Seven quantum particles joined as a network of 11 bonds: bounds from springs

Seven distinguishable particles of mass 1 move in the three-dimensional continuum at zero total momentum. They are bonded along 12, 14, 15, 16, 23, 26, 34, 36, 45, 46, 67, and H = Σpᵢ²/2mᵢ + Σ_bonds v(r), with ħ = 1. Bound the ground-state energy E for v = −1/r and v = r⁴.

Bounds are rounded outwards (lower ones down, upper ones up), and the constants in their formulas in the safe direction. Percentages come from the printed numbers.

If the kinetic energy is at least Σap², with each p conjugate to its bond, then E is at least the sum of the lowest levels e(a) of ap² + v. The naive split divides each particle's 1/2m equally among its bonds. Any springs kr²/2 on the bonds give a split that wastes nothing: if their ground state has ⟨r²⟩ = (3/2)D on a bond, then a = kD²/2 and p = Σₗ⟨rₗ·r⟩pₗ/⟨r²⟩ (optimized Hall–Post). In the tables D, a and e are rounded down in turn, and sums count each bond of a row. For k = 1 the normal modes' z = ω² solve (z² − 9z + 19)(z⁴ − 13z³ + 55z² − 86z + 42) = 0, and are 0.922, 1.79, 3.38, 4.14, 5.62, 6.15, so Σω = ΣD ≈ 11.02.
bonds | naive a | D | a
12, 34 | 1/8 + 1/6 = 7/24 | 0.99273 | 0.49275
14 | 1/8 + 1/8 = 1/4 | 0.91116 | 0.41510
15, 45 | 1/8 + 1/4 = 3/8 | 1.06876 | 0.57112
16, 46 | 1/8 + 1/10 = 9/40 | 0.90069 | 0.40562
23 | 1/6 + 1/6 = 1/3 | 1.02017 | 0.52037
26, 36 | 1/6 + 1/10 = 4/15 | 0.93921 | 0.44105
67 | 1/10 + 1/2 = 3/5 | 1.28733 | 0.82860

For v = −1/r, scaling gives e(a) = −0.25/a. The best springs obey k ∝ 1/D^(3/2), solved by iteration (0.06 s) and rounded.
bond | naive e | e at k = 1 | tuned k | D | a | e
12 (×2) | −0.8572 | −0.5074 | 0.83 | 1.0744 | 0.4790 | −0.5220
14 | −1.0000 | −0.6023 | 0.96 | 0.9748 | 0.4561 | −0.5482
15 (×2) | −0.6667 | −0.4378 | 0.61 | 1.3144 | 0.5269 | −0.4745
16 (×2) | −1.1112 | −0.6164 | 1 | 0.9469 | 0.4483 | −0.5577
23 | −0.7500 | −0.4805 | 0.77 | 1.1259 | 0.4880 | −0.5123
26 (×2) | −0.9375 | −0.5669 | 0.91 | 1.0095 | 0.4636 | −0.5393
67 | −0.4167 | −0.3018 | 0.22 | 2.5890 | 0.7373 | −0.3391
Summing over bonds gives E ≥ −9.3119 (naive), −5.6416 (k = 1) and −5.5866 (tuned k). Parabolas α + 0.122 kr²/2 that touch v lie above it, so envelope theory gives Σα + (3/2)Σω ≤ −7.4548 + 14.2366 × √0.122, and E ≤ −2.4821. A Gaussian with variances sD has ⟨H⟩ ≤ 3.5592/s − 8.2153/√s, so E ≤ −4.7406 at s = 0.751. Write it as exp(−ρ²/4s). Any function of this hyperradius ρ sees at most −0.79094∇² − 33.378/ρ in 18 dimensions, the operator that reproduces those terms, so E ≤ −4.8739.
Thus −5.5866 ≤ E ≤ −4.8739. Relative to the best upper bound, the three splits fall short by 91%, 16% and 15%, and the envelope misses by 49%. Tuning the springs closes 7% of the gap left at k = 1.

For v = r⁴, scaling gives e(a) ≥ 3.79967 a^(2/3). The best springs obey k ∝ D, solved by iteration (0.05 s) and rounded.
bond | naive e | e at k = 1 | tuned k | D | a | e
12 (×2) | 1.671 | 2.37044 | 0.84 | 1.09264 | 0.50142 | 2.39817
14 | 1.507 | 2.11437 | 0.78 | 1.01325 | 0.40040 | 2.06415
15 (×2) | 1.975 | 2.61555 | 0.88 | 1.15087 | 0.58278 | 2.65103
16 (×2) | 1.405 | 2.08205 | 0.77 | 1.00809 | 0.39125 | 2.03258
23 | 1.826 | 2.45821 | 0.86 | 1.11381 | 0.53344 | 2.49921
26 (×2) | 1.574 | 2.20159 | 0.8 | 1.04029 | 0.43288 | 2.17432
67 | 2.703 | 3.35203 | 1 | 1.29939 | 0.84420 | 3.39398
Summing over bonds gives E ≥ 19.286 (naive), 26.46387 (k = 1) and 26.46954 (tuned k). Parabolas α + 3.94 kr²/2 that touch v lie below it, so envelope theory gives Σα + (3/2)Σω ≥ −7.543 + 15.188 × √3.94, and E ≥ 22.604. A Gaussian with variances sD has ⟨H⟩ ≤ 3.7972/s + 197.85 s², so E ≤ 26.804 at s = 0.213. Functions of its hyperradius see at most −0.84383∇² + 0.54959 ρ⁴ in 18 dimensions, so E ≤ 26.716.
Thus 26.46954 ≤ E ≤ 26.716. Relative to the best upper bound, the three splits fall short by 28%, 0.94% and 0.92%, and the envelope misses by 15%. Tuning the springs closes 2% of the gap left at k = 1.